When does the finite-range well (2 − 3r)² first bind in two dimensions, |m| = 1? Pointwise and averaged bounds

Take H = −∇² − g v(r) (ħ = 1, mass ½) in the continuum in two dimensions, with v(r) = (2 − 3r)² for r < 1 and v = 0 beyond. Bound states with |m| = 1 appear at g = g₁, g₂, …. Write the radial function at zero energy as r f, and bound g₁ by iterating from f₀ = 1. Compare the start 1 − r²/2, and the case of |m| = 2.

Bounds are rounded outwards (lower ones down, upper ones up), and Temple's parameter ρ is rounded down. Errors and gaps come from the printed numbers.

Let h = Gf be the bounded solution of −h″ − 3h′/r = v f on r ≤ 1 with h′(1) = −2h(1), which joins on to the radial function 1/r outside. G has a positive kernel and eigenvalues 1/gⱼ, so g₁ lies between the extremes of f/Gf for any positive f (Collatz–Wielandt). Put fₙ₊₁ = Gfₙ.

v f₀ = 4 − 12r + 9r²
f₁ = 1/8 − r²/2 + 4r³/5 − 3r⁴/8
f₀/f₁ has its minimum 1/(1/8) = 8 at r = 0, and has its maximum 1/(1/20) = 20 at r = 1.
v f₁ = 1/2 − 3r/2 − 7r²/8 + 46r³/5 − 78r⁴/5 + 117r⁵/10 − 27r⁶/8
f₂ = 233/22400 − r²/16 + r³/10 + 7r⁴/192 − 46r⁵/175 + 13r⁶/40 − 13r⁷/70 + 27r⁸/640
f₁/f₂ has its minimum (1/8)/(233/22400) = 2800/233 ≈ 12.017 at r = 0, and has its maximum (1/20)/(1/336) = 84/5 = 16.8 at r = 1.
v f₂ = 233/5600 − 699r/5600 − 3503r²/22400 + 23r³/20 − 97r⁴/60 − 1649r⁵/2800 + 53563r⁶/11200 − 2453r⁷/350 + 5961r⁸/1120 − 2439r⁹/1120 + 243r¹⁰/640
f₃ = 92923/124185600 − 233r²/44800 + 233r³/28000 + 3503r⁴/537600 − 23r⁵/700 + 97r⁶/2880 + 1649r⁷/176400 − 53563r⁸/896000 + 223r⁹/3150 − 1987r¹⁰/44800 + 2439r¹¹/160160 − 81r¹²/35840
f₂/f₃ has its minimum (233/22400)/(92923/124185600) = 1291752/92923 ≈ 13.901 at r = 0, and has its maximum (1/336)/(19/102375) = 4875/304 ≈ 16.036 at r = 1. Then f₄ is found in the same way, but not written out.

G is symmetric, so aᵢ₊ⱼ = ∫₀¹ r³ v fᵢ fⱼ dr depends only on i + j, and each aₖ/aₖ₊₁ is a Rayleigh quotient above g₁.
a₀ = 1 − 12/5 + 3/2 = 1/10 = 0.1
a₁ = 1/8 − 3/10 − 7/48 + 46/35 − 39/20 + 13/10 − 27/80 = 1/168 ≈ 0.005952381, a₀/a₁ = 84/5 = 16.8
a₂ = 38/102375 ≈ 0.0003711844, a₁/a₂ = 4875/304 ≈ 16.03618
a₃ ≈ 0.00002363775, a₂/a₃ = 12733952/810923 ≈ 15.70303
a₄ ≈ 1.519777×10⁻⁶, a₃/a₄ ≈ 15.55343

Temple's inequality needs a number ρ ≤ g₂. Here Tr G = ∫₀¹ r v dr/2 = 1/8 = 0.125, so g₁ ≤ a₁/a₂ ≤ 16.04 gives g₂ ≥ 1/(1/8 − 1/16.04) ≥ 15.9. Likewise Tr G² = 29/5600 ≈ 0.0051786 gives g₂ ≥ 27.8. With ρ = 27.8, g₁ ≥ (ρaₖ₊₁ − aₖ)/(ρaₖ₊₂ − aₖ₊₁) if the numerator is positive, and k = 0 gives about 0.0654762/0.00436654. The row for fₙ gives the extremes of fₙ₋₁/fₙ, and then Temple's lower and Rayleigh's upper bound from the unrounded moments up to a₂ₙ, each pair with its relative gap.

iterate | least ratio | greatest | gap/g₁ | Temple | Rayleigh | gap/g₁
f₁ | 8.0 | 20.0 | 78% | 14.99 | 16.04 | 6.8%
f₂ | 12.0 | 16.8 | 31% | 15.363 | 15.56 | 1.3%
f₃ | 13.9 | 16.04 | 14% | 15.419 | 15.457 | 0.25%
f₄ | 14.75 | 15.71 | 6.2% | 15.4300 | 15.4374 | 0.048%

A validated node count gives 15.432651 < g₁ < 15.432652, and g₂ ≈ 34.72. Measured from the middle of that interval, the last step divided the least ratio's error by 2.2 and Rayleigh's by 5.1. Knowing g₂ ≥ 34.7 would raise Temple's bound at f₂ to 15.43189, and cut its error from 0.45% to 0.0049%.

Starting instead from f₀ = 1 − r²/2:
v f₀ = 4 − 12r + 7r² + 6r³ − 9r⁴/2
f₁ = 1/10 − r²/2 + 4r³/5 − 7r⁴/24 − 6r⁵/35 + 3r⁶/32
f₀/f₁ has its minimum 1/(1/10) = 10 at r = 0, and has an interior maximum just below 18.2 at r ≈ 0.69.
v f₁ = 2/5 − 6r/5 − 11r²/10 + 46r³/5 − 229r⁴/15 + 701r⁵/70 − 27r⁶/140 − 747r⁷/280 + 27r⁸/32
f₂ = 10589/1411200 − r²/20 + 2r³/25 + 11r⁴/240 − 46r⁵/175 + 229r⁶/720 − 701r⁷/4410 + 27r⁸/11200 + 83r⁹/3080 − 9r¹⁰/1280
f₁/f₂ has its minimum (1/10)/(10589/1411200) = 141120/10589 ≈ 13.327 at r = 0, and has its maximum (103/3360)/(8453/4435200) = 135960/8453 ≈ 16.084 at r = 1.
a₀ = 1 − 12/5 + 5/6 + 12/7 − 1 − 1/3 + 9/40 = 11/280 ≈ 0.03928571
a₁ = 17887/7207200 ≈ 0.002481824, a₀/a₁ = 283140/17887 ≈ 15.82937
a₂ ≈ 0.0001590959, a₁/a₂ ≈ 15.59955
So a₁/a₂ gives g₁ ≤ 15.60, an error of 1.1% instead of 3.9%, and f₁/f₂ lies between 13.3 and 16.09, a gap of 18% instead of 31%.

For |m| = 2, the radial function is r²f, −h″ − 5h′/r = v f with h′(1) = −4h(1), and aᵢ₊ⱼ = ∫₀¹ r⁵ v fᵢ fⱼ dr. From f₀ = 1:
v f₀ = 4 − 12r + 9r²
f₁ = 1/16 − r²/3 + 4r³/7 − 9r⁴/32
f₀/f₁ has its minimum 1/(1/16) = 16 at r = 0, and has its maximum 1/(13/672) = 672/13 ≈ 51.692 at r = 1.
v f₁ = 1/4 − 3r/4 − 37r²/48 + 44r³/7 − 615r⁴/56 + 477r⁵/56 − 81r⁶/32
f₂ = 1789/752640 − r²/48 + r³/28 + 37r⁴/1536 − 44r⁵/315 + 41r⁶/224 − 477r⁷/4312 + 27r⁸/1024
f₁/f₂ has its minimum (1/16)/(1789/752640) = 47040/1789 ≈ 26.294 at r = 0, and has its maximum (13/672)/(79/177408) = 3432/79 ≈ 43.443 at r = 1.
a₀ = 2/3 − 12/7 + 9/8 = 13/168 ≈ 0.07738095
a₁ = 1/24 − 3/28 − 37/384 + 44/63 − 123/112 + 477/616 − 27/128 = 79/44352 ≈ 0.001781205, a₀/a₁ = 3432/79 ≈ 43.44304
a₂ = 137407/3287531520 ≈ 0.00004179641, a₁/a₂ = 64413440/1511477 ≈ 42.61622
a₃ ≈ 9.880595×10⁻⁷, a₂/a₃ ≈ 42.30151
a₄ ≈ 2.345507×10⁻⁸, a₃/a₄ ≈ 42.12563
Tr G² = 319/376320 ≈ 0.00084768 and g₁ ≤ a₁/a₂ ≤ 42.62 allow ρ = 58. Temple's quotient at f₂ is about 0.0000155110/(3.72334×10⁻⁷), so the moments give 41.65 ≤ g₁ ≤ 42.13, while f₁/f₂ lies between 26.2 and 43.5. These gaps are 1.1% and 41% of the node count's g₁ ≈ 41.86.